Weighted clusters for the spin-1/2 XXZ model on the kagome lattice with fully connected hexagons, J = (−0.4, −1, −1), Δ = −4

Spins 1/2 sit on the infinite kagome lattice with fully connected hexagons. Its 2D cell has three sites (A1 to A3), and A2(0,−1) is A2 shifted by (0,−1) cells. Each cell's 15 bonds form three symmetry classes:
class 1, J₁ = −0.4: A1–A2, A1–A2(0,−1), A1–A3, A1–A3(1,−1), A2–A3, A2–A3(1,0) (making a connected net)
class 2, J₂ = −1: A1–A2(−1,0), A1–A2(1,−1), A1–A3(1,0), A1–A3(0,−1), A2–A3(0,1), A2–A3(1,−1) (second neighbours, making separate nets)
class 3, J₃ = −1: A1–A1(1,0), A2–A2(1,−1), A3–A3(0,1) (diameters of the hexagons, making chains)
H = Σ J (SˣᵢSˣⱼ + SʸᵢSʸⱼ + Δ SᶻᵢSᶻⱼ) counts each bond once, with Δ = −4 and ħ = 1. Bound the ground-state energy per site, e.

Bounds are rounded outwards (lower ones down, upper ones up). Gaps and percentages come from the printed numbers.

Let t₁, t₂, t₃ be the means of ⟨SˣSˣ + SʸSʸ⟩ over each class and z₁, z₂, z₃ those of ⟨SᶻSᶻ⟩ over each class. Then e = −0.8 t₁ − 2t₂ − t₃ + 3.2 z₁ + 8z₂ + 4z₃. One bond splits by its total Sᶻ, with levels −0.6, −0.2, 0.4 in class 1; −1.5, −0.5, 1 in classes 2 and 3. Term by term, e ≥ −2 × 0.6 − 3 × 1.5 = −5.7000.

Any state bounds e from above. These repeat a unit along the given cell vectors, perhaps with commuting or disjoint gates on top, so that interval arithmetic can evaluate them on the infinite lattice.
optimized unit | repeated by | e ≤
twelve unentangled spins | (2,0) (0,2) | −1.4 + 10⁻⁶
twelve spins with 60 commuting gates exp(−iθSᶻSᶻ), one a bond, in local axes | (2,0) (0,2) | −1.4943
one 16-site and one 8-site cluster | (2,−2) (1,3) | −1.4552
one 16-site and one 8-site cluster joined by three 4-site and four 3-site gates | (2,0) (2,−4) | −1.4804

For Anderson's cluster bound, spread one cell's total couplings, −2.4 for t₁, −6 for t₂, −3 for t₃, 9.6 for z₁, 24 for z₂ and 12 for z₃, over the matching terms in a cluster, to make an operator W. Averaged over its symmetry copies, ⟨W⟩ = 3e in the ground state, so e ≥ λ/3 for its lowest eigenvalue λ. The weights can be tuned, and other terms added with weights that cancel over equivalent places, since neither changes that average. These are six of 50 clusters tried with tuned weights, each the best trade-off of bound and simplicity in its size range, except V, picked as a weaker contrast:
I, a 5-site simplex: A1, A3, A1(−1,0), A2(−1,0), A3(0,−1)
II, a 5-site simplex with two of its 22 neighbours: A1, A3, A1(−1,0), A2(−1,0), A3(0,−1), A2(0,−1), A2(−2,1)
III, a 5-site simplex with four of its 22 neighbours: A1, A3, A1(−1,0), A2(−1,0), A3(0,−1), A2(0,−1), A2(−2,1), A3(−1,1), A1(−2,1)
IV, a tetrahedron with seven of its 19 neighbours and one further site: A1, A3, A1(−1,0), A2(−1,0), A1(−1,1), A2(0,−1), A3(0,−1), A1(0,−1), A2, A3(−1,0), A3(0,1), A2(−2,1)
V, a 6-site simplex with six of its 24 neighbours: A1, A3, A1(−1,0), A2(−1,0), A2(0,−1), A3(0,−1), A2, A1(0,−1), A3(−1,0), A1(−1,1), A2(−1,−1), A3(1,−1)
VI, a tetrahedron with ten of its 19 neighbours: A1, A3, A1(−1,0), A2(−1,0), A2(0,−1), A3(0,−1), A2, A3(−1,0), A2(−1,1), A3(−1,1), A1(0,1), A1(−2,1), A3(0,1), A2(−2,1)

The table has certified lower bounds on e, with the number of free weights in brackets. The gap is from a row's best bound to the best trial state's energy, relative to that energy's magnitude, 1.4943.
cluster | sites | bonds by class | equal weights | tuned weights | added pair terms | added four-site terms | gap | seconds
I | 5 | 4+4+2 | −2.1960 | −2.1485 (6) | none free | −2.1485 (12) | 44% | 0.1
II | 7 | 6+6+4 | −2.0429 | −1.9158 (14) | none free | −1.9078 (74) | 28% | 0.4
III | 9 | 8+9+4 | −2.0417 | −1.7029 (20) | −1.7027 (24) | not run | 14% | 0.8
IV | 12 | 14+12+5 | −2.0938 | −1.8302 (28) | −1.8030 (50) | not run | 21% | 8
V | 12 | 18+12+3 | −2.7799 | −1.9199 (4) | none free | −1.9080 (15) | 28% | 3
VI | 14 | 17+14+7 | −2.0064 | −1.6673 (36) | −1.6487 (80) | not run | 10% | 51
On VI, tuned weights close 66% of the gap from −2.0064 and added pair terms 3.6%. The 9 sites of III beat the 12 of V by 0.2053.

Number the sites of I from 1 to 5. Each row's terms share its weight evenly.
for | terms | equal weight | mean in a ground state of that W | tuned weight
t₁ | 1–2, 3–5 | −1.2 | 0.152 | −1.2
t₁ | 2–4, 3–4 | −1.2 | 0.166 | −1.2
t₂ | 1–4, 4–5 | −3 | 0.262 | −2.9
t₂ | 1–5 | −1.5 | 0.263 | −2.7
t₂ | 2–3 | −1.5 | 0.312 | −0.4
t₃ | 1–3, 2–5 | −3 | 0.300 | −3
z₁ | 1–2, 3–5 | 4.8 | 0.084 | 5.8
z₁ | 2–4, 3–4 | 4.8 | 0.008 | 3.8
z₂ | 1–4, 4–5 | 12 | −0.059 | 13
z₂ | 1–5 | 6 | −0.108 | 6.6
z₂ | 2–3 | 6 | −0.158 | 4.4
z₃ | 1–3, 2–5 | 12 | −0.149 | 12
Equal weights let z₂ be −0.158 on 2–3 but −0.059 on the equivalent 1–4. Tuning gives these two terms the weights 4.4 and 6.5, and both means become −0.077 in a mixture of the tuned W's lowest states. For total Sᶻ = 1/2, 3/2, 5/2, W's lowest levels are −6.4454, −1.4493, 11.4000. With these rounded weights, interval Cholesky factorization proves W ≥ −6.4454, so e ≥ −2.1485.

The best lower bound is the table's entry for VI with added pair terms, whose certificate isn't printed. So −1.6487 ≤ e ≤ −1.4943, which is 0.0943 to 0.2487 below the unentangled state's −1.4.
uncertified mean | optimum of cluster VI | best trial state | difference × coefficient in e
t₁ | 0.1081 | 0.0191 | 0.0712
t₂ | 0.1584 | 0.0450 | 0.2268
t₃ | 0.1881 | 0.0777 | 0.1104
z₁ | 0.0495 | 0.0771 | 0.0883
z₂ | −0.0733 | −0.0800 | −0.0536
z₃ | −0.1573 | −0.2295 | −0.2888
The last column adds up to 0.1543, which differs from cluster VI's gap of 0.1544 owing to rounding.

Retuning cluster III, without added terms, at other values of Δ gives these bounds, beside some of its uncertified means:
Δ | e ≥ | z₁ | z₂ | z₃
−7 | −2.5913 | 0.07 | −0.08 | −0.22
−6 | −2.2739 | 0.07 | −0.08 | −0.20
−5 | −1.9736 | 0.06 | −0.08 | −0.18
−3 | −1.4784 | 0.01 | −0.06 | −0.09
−2 | −1.3120 | −0.02 | −0.04 | −0.05
0 | −1.0600 | −0.03 | −0.03 | −0.03
Used as a trial state at another Δ, the original ground state has energy e + (−0.8 z₁ − 2z₂ − z₃)(Δ + 4), which can't be below that row's bound. Since e ≤ −1.4943, Δ = 0 gives 0.8 z₁ + 2z₂ + z₃ ≤ (−1.0600 + 1.4943)/(−4) ≤ −0.108 and Δ = −7 gives 0.8 z₁ + 2z₂ + z₃ ≥ (−2.5913 + 1.4943)/3 ≥ −0.366.